Choosing moments to bound the energy of the indenyl radical in the Hubbard model

The molecule is C₉H₇, with the SMILES [CH]1C=Cc2ccccc21. Its nine carbons, numbered in that order, have one π orbital each, and the 10 bonds are 1–2–…–9, 1–9 and 4–9. The Hamiltonian is H = −t Σ hᵢⱼ + U Σ nᵢ↑nᵢ↓, where hᵢⱼ = Σσ (c†ᵢσ cⱼσ + h.c.) hops along a bond. Here t = 1 and U = 3, so energies are in units of t.

E₀ is the lowest energy of this finite lattice model with nine π electrons. Which of 10 families of constraints raise a lower bound on it most cheaply?

Bounds are rounded outwards (lower ones down, upper ones up), and in the table of candidates, shares between 1.5% and 2% are rounded down. Unless stated otherwise, gaps and percentages come from the printed numbers.

The Hückel levels are −2.323, −1.545, −1.194, −0.729, −0.295, 0.902, 1.295, 1.695 and 2.194, so nine free electrons leave an open shell, with one in the orbital at −0.295, at a total of −11.88. With the interaction, the best determinant found gives E₀ ≤ −5.5593, and a Lanczos vector of spin 1/2 over 15,876 determinants gives E₀ ≤ −6.6139. Their difference, 1.0546, serves as the correlation energy.

A ground state chosen with total Sᶻ = ½ makes the matrix ⟨A†B⟩ positive semidefinite for A, B in any list of operators, and has ⟨A†(Σnᵢ − 9)⟩ = ⟨A†(Sᶻ − ½)⟩ = 0, so the least ⟨H⟩ under these conditions is a lower bound. The first list has 1, cᵢσ, nᵢ, nᵢ↑nᵢ↓, cᵢ↑cᵢ↓, the spins Sᵢ and their adjoints. Averaging over the symmetry (1↔3, 4↔9, 5↔8, 6↔7) leaves 263 unknown moments, and the bound is −11.8373. No state has the optimal moments found. They make atom 2 empty, single and double with probabilities p₀ = 0.000, p₁ = 1.000 and p₂ = 0.000, for which Cauchy–Schwarz limits √(⟨h₁₂⟩² + ⟨h₂₃⟩²) to √(8p₁)(√p₀ + √p₂) = 0.00, yet they have √(1.320² + 1.320²) = 1.87.

At atom 4 the equations of motion are
  [c₄↑, H] = −c₃↑ − c₅↑ − c₉↑ + 3n₄↓c₄↑,
  [n₄↓c₄↑, H] = 3n₄↓c₄↑ − (n₄↓c₃↑ − S⁻₄c₃↓ + c†₃↓c₄↑c₄↓) − (n₄↓c₅↑ − S⁻₄c₅↓ + c†₅↓c₄↑c₄↓) − (n₄↓c₉↑ − S⁻₄c₉↓ + c†₉↓c₄↑c₄↓).
They suggest some of these 10 candidates, each taken together with adjoints, spin-rotated images and i ↔ j:
- Hubbard operators: nᵢ↓cᵢ↑ on the 9 atoms
- bond hops: c†ᵢσ cⱼσ′ on the 10 bonds
- spin-dressed electrons: Sᶻᵢcⱼ↑ + S⁻ᵢcⱼ↓ on the 10 bonds
- charge-dressed electrons: nᵢcⱼ↑ on the 10 bonds
- electron triples: cᵢ↑cᵢ↓cⱼ↑ on the 10 bonds
- exchange operators: Sᵢ·Sⱼ on the 10 bonds
- distant pair dressings: c†ₖ↓cᵢ↑cᵢ↓ on the 13 pairs i, k two bonds apart
- distant hops: c†ᵢσ cₖσ′ on the 13 pairs i, k two bonds apart
- two-site density matrices: ρ ⪰ 0 on the 10 bonds
- three-site density matrices: ρ ⪰ 0 on the 13 connected triples

Each round tries every candidate left. The table gives the share of the remaining gap that it closes, and in brackets the moments that it adds. Of those that close at least 2% and a third of the round's largest share, the best per added moment is kept. A row ends when its family is kept. We stop after six rounds. Figures for sets whose bounds aren't printed use unrounded values.

candidate | round 1 | round 2 | round 3 | round 4 | round 5 | round 6
Hubbard operators | 86% (112) | 79% (80)
bond hops | 79% (565) | 67% (545) | 0.1% (545) | 7% (486)
spin-dressed electrons | <0.1% (367) | 34% (335) | 52% (475)
charge-dressed electrons | 56% (348) | 32% (316) | 18% (456) | 5% (737) | 6% (697) | 12% (1023)
electron triples | 0% (252) | 9% (228) | 0% (228) | <0.1% (214) | 1% (200) | 1.8% (95)
exchange operators | 0% (133) | 0% (133) | 0% (133) | 0% (133) | <0.1% (212) | <0.1% (212)
distant pair dressings | 3% (479) | 11% (479) | 5% (635) | 7% (1030) | 10% (1018)
distant hops | 6% (782) | 16% (782) | 0% (756) | 5% (688) | 8% (1027) | 10% (906)
two-site density matrices | 36% (32)
three-site density matrices | 73% (1158) | 57% (1126) | 13% (1086) | 12% (921) | 6% (822) | 9% (724)

round | added | moments | largest block | seconds for the kept set | E₀ ≥ | gap/correlation energy
1 | two-site density matrices | 295 | 14 | 0.4 | −9.9618 | 317%
2 | Hubbard operators | 375 | 14 | 0.4 | −7.3213 | 67%
3 | spin-dressed electrons | 850 | 20 | 1.5 | −6.9557 | 32%
4 | bond hops | 1336 | 34 | 4.7 | −6.9331 | 30%
5 | distant pair dressings | 2354 | 34 | 13 | −6.9017 | 27%
6 | three-site density matrices | 3078 | 34 | 24 | −6.8769 | 25%

The spin-dressed electrons work together with the two-site density matrices: they raise the bound by 0.002 in round 1, but by 1.148 in round 2. Once the Hubbard operators are in, the gain from bond hops falls from 2.248 to under 0.001. Leaving one family out of the final set multiplies its gap by 1.00 (two-site density matrices), 1.80 (Hubbard operators), 1.85 (spin-dressed electrons), 1.03 (bond hops), 1.14 (distant pair dressings) and 1.09 (three-site density matrices).

Here are some uncertified moments of the optima found, beside the symmetry-averaged trial state's. Some spin correlations are left out.

moment | round 1 | round 2 | round 6 | trial state
⟨n₁⟩ | 0.984 | 1.000 | 0.996 | 0.985
⟨n₂⟩ | 1.018 | 1.009 | 1.017 | 1.031
⟨n₄⟩ | 1.007 | 1.010 | 1.011 | 1.015
⟨n₅⟩ | 0.999 | 0.991 | 0.988 | 0.988
⟨n₆⟩ | 1.001 | 0.994 | 0.997 | 0.997
⟨n₁↑n₁↓⟩ | 0.060 | 0.102 | 0.112 | 0.110
⟨n₂↑n₂↓⟩ | 0.082 | 0.119 | 0.135 | 0.155
⟨n₄↑n₄↓⟩ | 0.066 | 0.137 | 0.154 | 0.170
⟨n₅↑n₅↓⟩ | 0.064 | 0.107 | 0.123 | 0.139
⟨n₆↑n₆↓⟩ | 0.065 | 0.114 | 0.130 | 0.144
⟨h₁₂⟩ | 1.247 | 1.109 | 1.106 | 1.140
⟨h₁₉⟩ | 0.972 | 0.942 | 0.856 | 0.726
⟨h₄₅⟩ | 1.233 | 1.029 | 1.089 | 1.147
⟨h₄₉⟩ | 1.022 | 0.881 | 0.913 | 0.989
⟨h₅₆⟩ | 1.260 | 1.136 | 1.121 | 1.122
⟨S₁·S₂⟩ | – | – | −0.308 | −0.304
⟨S₁·S₉⟩ | – | – | −0.182 | −0.102
⟨S₄·S₅⟩ | – | – | −0.263 | −0.262
⟨S₄·S₉⟩ | – | – | −0.178 | −0.187

The mean occupations per one-electron orbital, each rounded on its own, are:

level | round 1 | round 2 | round 6 | trial state
−2.323 | 1.997 | 1.957 | 1.925 | 1.918
−1.545 | 1.989 | 1.882 | 1.886 | 1.878
−1.194 | 1.982 | 1.810 | 1.842 | 1.844
−0.729 | 1.947 | 1.602 | 1.705 | 1.820
−0.295 | 1.036 | 1.191 | 1.096 | 1.020
0.902 | 0.029 | 0.265 | 0.194 | 0.169
1.295 | 0.010 | 0.150 | 0.143 | 0.138
1.695 | 0.005 | 0.092 | 0.127 | 0.128
2.194 | 0.005 | 0.051 | 0.082 | 0.084

With the multipliers checked in interval arithmetic, the families kept give −6.8769 ≤ E₀ ≤ −6.6139. For other values of U, here is the bracket with the first list and Hubbard operators, and the share of it that one more family closes.

U | 1 | 2 | 4 | 8 | 16
E₀ ≤ | −9.813 | −8.054 | −5.486 | −3.083 | −1.598
E₀ ≥ | −9.952 | −8.482 | −6.388 | −4.060 | −2.224
bond hops | 0% | <0.1% | 0% | 0% | 0%
spin-dressed electrons | 50% | 53% | 50% | 52% | 55%
charge-dressed electrons | 25% | 20% | 16% | 12% | 6%
electron triples | 0% | 0% | 0% | 0% | 0%
exchange operators | 0% | 0% | 0% | 0% | 0%
distant pair dressings | 14% | 7% | 2% | 1% | 0.1%
distant hops | 0% | 0% | 0% | 0% | 0%
two-site density matrices | 0% | 0% | 0% | 0% | 0%
three-site density matrices | 10% | 11% | 14% | 22% | 31%